Temple–Kato bounds from the top down for a quartic-plus-sextic potential in two dimensions

(a) A particle in two dimensions has H = −∇² + V with V = r⁶/5 + r⁴/4 (ħ²/2m = 1). E₀ < E₁ < … are its levels with angular momentum ℓ = 3. Starting from a crude lower bound on E₂, enclose E₁ and then E₀.
(b) As in (a), with V = r⁶/2 + r⁴/4.

Bounds are rounded outwards (lower ones down, upper ones up), and energy variances are rounded up. Gaps and percentages come from the rounded numbers as printed.

(a) Writing ψ = r³e^(3iθ)f(r) makes f a radial function in 8 dimensions, with ∇²f = f″ + 7f′/r and weight r⁷.

The harmonic potential V₀ = 25r²/4 has levels eₙ = (5/2)(4n + 8). Since
  V − V₀ + 45/4 = r⁶/5 + r⁴/4 − 25r²/4 + 45/4 = (1/5)r²(r² − 5/2)² + (5/4)(r² − 3)² ≥ 0
min–max gives E₂ ≥ 40 − 45/4 = 115/4.

Write η for a state's mean energy and σ² for its variance. For χ = (r² − 5/3)φ with φ = e^(−3r²/2), (H − 24)χ = (r⁸/5 − r⁶/12 − 113r⁴/12 + 27r² − 16)φ. Averaging over the normalized φ², ⟨rⁿ⁺²⟩/⟨rⁿ⟩ = (n + 8)/6, so ⟨r²⟩ = 4/3, ⟨r⁴⟩ = 20/9, ⟨r⁶⟩ = 40/9, ⟨r⁸⟩ = 280/27, ⟨r¹⁰⟩ = 2240/81, ⟨r¹²⟩ = 2240/27, ⟨r¹⁴⟩ = 22400/81 and ⟨r¹⁶⟩ = 246400/243. Then
  ‖χ‖² = ⟨r⁴ − 10r²/3 + 25/9⟩ = 20/9 − 40/9 + 25/9 = 5/9
  (χ, (H − 24)χ) = ⟨r¹⁰/5 − 5r⁸/12 − 167r⁶/18 + 1537r⁴/36 − 61r² + 80/3⟩ = 448/81 − 350/81 − 3340/81 + 7685/81 − 244/3 + 80/3 = 5/27
  ‖(H − 24)χ‖² = ⟨r¹⁶/25 − r¹⁴/30 − 2707r¹²/720 + 4453r¹⁰/360 + 55997r⁸/720 − 3035r⁶/6 + 3091r⁴/3 − 864r² + 256⟩ = 9856/243 − 2240/243 − 75796/243 + 249368/729 + 391979/486 − 60700/27 + 61820/27 − 1152 + 256 = 19705/1458
so η₁ = 24 + (5/27)/(5/9) = 73/3 and σ₁² = (19705/1458)/(5/9) − (1/3)² = 3923/162. As (H − E₁)(H − 115/4) ≥ 0, E₁ ≥ 73/3 − (3923/162)/(115/4 − 73/3) = 26975/1431 > 18.850.

Now E₁ ≥ 56/3 serves in Temple's inequality for the lowest level. For f = (1 + r²)φ with φ = e^(−3r²/2), (H − 12)f = (r⁸/5 + 9r⁶/20 − 35r⁴/4 + 15r² − 4)φ. With the same moments,
  ‖f‖² = ⟨r⁴ + 2r² + 1⟩ = 20/9 + 8/3 + 1 = 53/9
  (f, (H − 12)f) = ⟨r¹⁰/5 + 13r⁸/20 − 83r⁶/10 + 25r⁴/4 + 11r² − 4⟩ = 448/81 + 182/27 − 332/9 + 125/9 + 44/3 − 4 = −5/81
  ‖(H − 12)f‖² = ⟨r¹⁶/25 + 9r¹⁴/50 − 1319r¹²/400 − 15r¹⁰/8 + 7077r⁸/80 − 2661r⁶/10 + 295r⁴ − 120r² + 16⟩ = 9856/243 + 448/9 − 36932/135 − 1400/27 + 16513/18 − 3548/3 + 5900/9 − 160 + 16 = 27199/2430
so η = 12 + (−5/81)/(53/9) = 5719/477 and σ² = (27199/2430)/(53/9) − (5/477)² < 1.91. Thus E₀ ≥ 5719/477 − 1.91/(56/3 − 5719/477) > 11.703.

Since E₀ ≤ 5719/477, also (H − 5719/477)(H − E₁) ≥ 0, and χ gives Kato's E₁ ≤ 73/3 + (3923/162)/(73/3 − 5719/477) < 26.296.

So 11.703 ≤ E₀ ≤ 11.990, a gap of 2.4% of the height above the bottom of the well. Numerically (uncertified) E₀ ≈ 11.8684. On the same scale the lower bound misses it by 1.4%, and the upper by 1.0%. The interval 18.850 ≤ E₁ ≤ 26.296, around the numerical 22.8656, is 68% of the numerical spacing.

(b) The harmonic potential V₀ = 9r² has levels eₙ = 3(4n + 8). Since
  V − V₀ + 27/2 = r⁶/2 + r⁴/4 − 9r² + 27/2 = (r² − 2)²(r²/2 + 1/4) + 2(r² − 5/2)² ≥ 0
min–max gives E₂ ≥ 48 − 27/2 = 69/2.

For χ = (r² − 3/2)φ with φ = e^(−3r²/2), (H − 28)χ = (r⁸/2 − r⁶/2 − 75r⁴/8 + 43r²/2 − 10)φ. Averaging over the normalized φ², ⟨rⁿ⁺²⟩/⟨rⁿ⟩ = (n + 8)/6, so ⟨r²⟩ = 4/3, ⟨r⁴⟩ = 20/9, ⟨r⁶⟩ = 40/9, ⟨r⁸⟩ = 280/27, ⟨r¹⁰⟩ = 2240/81, ⟨r¹²⟩ = 2240/27, ⟨r¹⁴⟩ = 22400/81 and ⟨r¹⁶⟩ = 246400/243. Then
  ‖χ‖² = ⟨r⁴ − 3r² + 9/4⟩ = 20/9 − 4 + 9/4 = 17/36
  (χ, (H − 28)χ) = ⟨r¹⁰/2 − 5r⁸/4 − 69r⁶/8 + 569r⁴/16 − 169r²/4 + 15⟩ = 1120/81 − 350/27 − 115/3 + 2845/36 − 169/3 + 15 = 73/324
  ‖(H − 28)χ‖² = ⟨r¹⁶/4 − r¹⁴/2 − 73r¹²/8 + 247r¹⁰/8 + 3609r⁸/64 − 3145r⁶/8 + 2599r⁴/4 − 430r² + 100⟩ = 61600/243 − 11200/81 − 20440/27 + 69160/81 + 14035/24 − 15725/9 + 12995/9 − 1720/3 + 100 = 39155/1944
so η₁ = 28 + (73/324)/(17/36) = 4357/153 and σ₁² = (39155/1944)/(17/36) − (73/153)² < 42.5. As (H − E₁)(H − 69/2) ≥ 0, E₁ ≥ 4357/153 − 42.5/(69/2 − 4357/153) > 21.42.

Now E₁ ≥ 64/3 serves in Temple's inequality for the lowest level. For f = φ = e^(−3r²/2), (H − 24)f = (r⁶/2 + r⁴/4 − 9r²)φ. With the same moments,
  (f, (H − 24)f) = ⟨r⁶/2 + r⁴/4 − 9r²⟩ = 20/9 + 5/9 − 12 = −83/9
  ‖(H − 24)f‖² = ⟨r¹²/4 + r¹⁰/4 − 143r⁸/16 − 9r⁶/2 + 81r⁴⟩ = 560/27 + 560/81 − 5005/54 − 20 + 180 = 15385/162
so η = 24 − 83/9 = 133/9 and σ² = 15385/162 − (83/9)² = 1607/162. Thus E₀ ≥ 133/9 − (1607/162)/(64/3 − 133/9) = 14087/1062 > 13.26.

Since E₀ ≤ 133/9, also (H − 133/9)(H − E₁) ≥ 0, and χ gives Kato's E₁ ≤ 4357/153 + 42.5/(4357/153 − 133/9) < 31.58.

So 13.26 ≤ E₀ ≤ 14.78, a gap of 11% of the height above the bottom of the well. Numerically (uncertified) E₀ ≈ 14.240. On the same scale the lower bound misses it by 6.9%, and the upper by 3.8%. The interval 21.42 ≤ E₁ ≤ 31.58, around the numerical 27.720, is 75% of the numerical spacing.